The ground state's angular momentum in a quantum disc in a non-uniform field

The Hamiltonian H = (−i∇ − A)² − 6r² acts on the continuum disc r < 1, with ψ = 0 at r = 1. The field is B = 4 + 12r², so A_φ = 2r + 3r³. Which angular factor e^(imφ) has the lowest level E, and what is E?

Bounds are rounded outwards (lower ones down, upper ones up). Gaps come from the printed numbers.

The enclosed flux is Φ = 2r² + 3r⁴ quanta, and sector m has the potential (m − Φ)²/r² − 6r². Since 0 ≤ Φ ≤ 5, any m < 0 or m > 5 has a higher potential everywhere than the nearer of those two, and can't be lowest. Put x = r² and write the radial function as r^|m| f(x). For f > 0 obeying the boundary conditions, a sector's lowest level lies within the range of Hf/f (Barta). When its numerator and denominator are expanded in x^j(1 − x)^(n − j), with n the larger degree, Hf/f is a weighted mean of the ratios of their coefficients. Numerical solutions suggest separating the sectors at 9.

m = 0: Hf = −4x f″ − 4f′ − (2x − 12x² − 9x³)f.
  f = (1 − x)(5 − 5x + 2x²), f′ = −10 + 14x − 6x²,
  Hf/f = (40 − 82x + 70x² − 19x³ − 21x⁴ + 18x⁵)/(5 − 5x + 2x²).
The ratios are 40/5 ≈ 8.00, 118/20 ≈ 5.90, 142/32 ≈ 4.44, 99/26 ≈ 3.81, 23/11 ≈ 2.09, 6/2 ≈ 3.00, all below 9.

m = 1: Hf = −4x f″ − 8f′ − (4 + 8x − 12x² − 9x³)f.
  f = (1 − x)(8 − 7x + 2x²), f′ = −15 + 18x − 6x²,
  Hf/f = (88 − 132x + 144x² − 28x³ − 39x⁴ + 18x⁵)/(8 − 7x + 2x²).
The ratios are 88/8 ≈ 11.00, 308/33 ≈ 9.33, 496/54 ≈ 9.19, 492/44 ≈ 11.18, 249/18 ≈ 13.83, 51/3 ≈ 17.00, all above 9.

m = 2: Hf = −4x f″ − 12f′ − (8 + 14x − 12x² − 9x³)f.
  f = (1 − x)(5 − 3x), f′ = −8 + 6x,
  Hf/f = (56 − 46x + 102x² + 9x³ − 27x⁴)/(5 − 3x).
The ratios are 56/5 ≈ 11.20, 178/17 ≈ 10.47, 300/21 ≈ 14.29, 299/11 ≈ 27.18, 94/2 ≈ 47.00, all above 9.

m = 3: Hf = −4x f″ − 16f′ − (12 + 20x − 12x² − 9x³)f.
  f = (1 − x)(3 − 2x), f′ = −5 + 4x,
  Hf/f = (44 − 36x + 76x² + 3x³ − 18x⁴)/(3 − 2x).
The ratios are 44/3 ≈ 14.67, 140/10 ≈ 14.00, 232/12 ≈ 19.33, 223/6 ≈ 37.17, 69/1 ≈ 69.00, all above 9.

m = 4: Hf = −4x f″ − 20f′ − (16 + 26x − 12x² − 9x³)f.
  f = (1 − x)(7 − 5x), f′ = −12 + 10x,
  Hf/f = (128 − 102x + 214x² + 3x³ − 45x⁴)/(7 − 5x).
The ratios are 128/7 ≈ 18.29, 410/23 ≈ 17.83, 676/27 ≈ 25.04, 637/13 ≈ 49.00, 198/2 ≈ 99.00, all above 9.

m = 5: Hf = −4x f″ − 24f′ − (20 + 32x − 12x² − 9x³)f.
  f = (1 − x)(4 − 3x), f′ = −7 + 6x,
  Hf/f = (88 − 68x + 144x² − 27x⁴)/(4 − 3x).
The ratios are 88/4 ≈ 22.00, 284/13 ≈ 21.85, 468/15 ≈ 31.20, 436/7 ≈ 62.29, 137/1 ≈ 137.00, all above 9.

So the ground state has m = 0. Polynomials fitted to flatten Hf/f about the numerical energies, checked exactly, for it and for m = 1, which lies about 3.85 higher:
degree | E ≥ | E ≤ | m = 1 level ≥ | ≤ | E's gap/splitting | seconds
3 | 5.2 | 7.7 | 9.9 | 11.9 | 0.65 | 0.01
4 | 6.42 | 6.76 | 9.9 | 11.1 | 0.088 | 0.01
6 | 6.532 | 6.564 | 10.389 | 10.417 | 0.0083 | 0.01
8 | 6.54896 | 6.54911 | 10.40279 | 10.40297 | 3.9e-5 | 0.02
11 | 6.54903433 | 6.54903453 | 10.40287486 | 10.40287530 | 5.2e-8 | 0.04

The candidate sectors' lowest levels are about 6.549 (m = 0), 10.403 (m = 1), 16.031 (m = 2), 23.644 (m = 3), 33.346 (m = 4) and 45.189 (m = 5). The commutator bound H ≥ B − 6r² gives only 4.

The lowest sector as B is scaled:
factor | m | lower | upper
0.3 | 0 | 4.6405 | 4.6406
0.55 | 0 | 5.1229 | 5.1230
0.85 | 0 | 6.0083 | 6.0084
1 | 0 | 6.5490 | 6.5491
1.1 | 0 | 6.9373 | 6.9374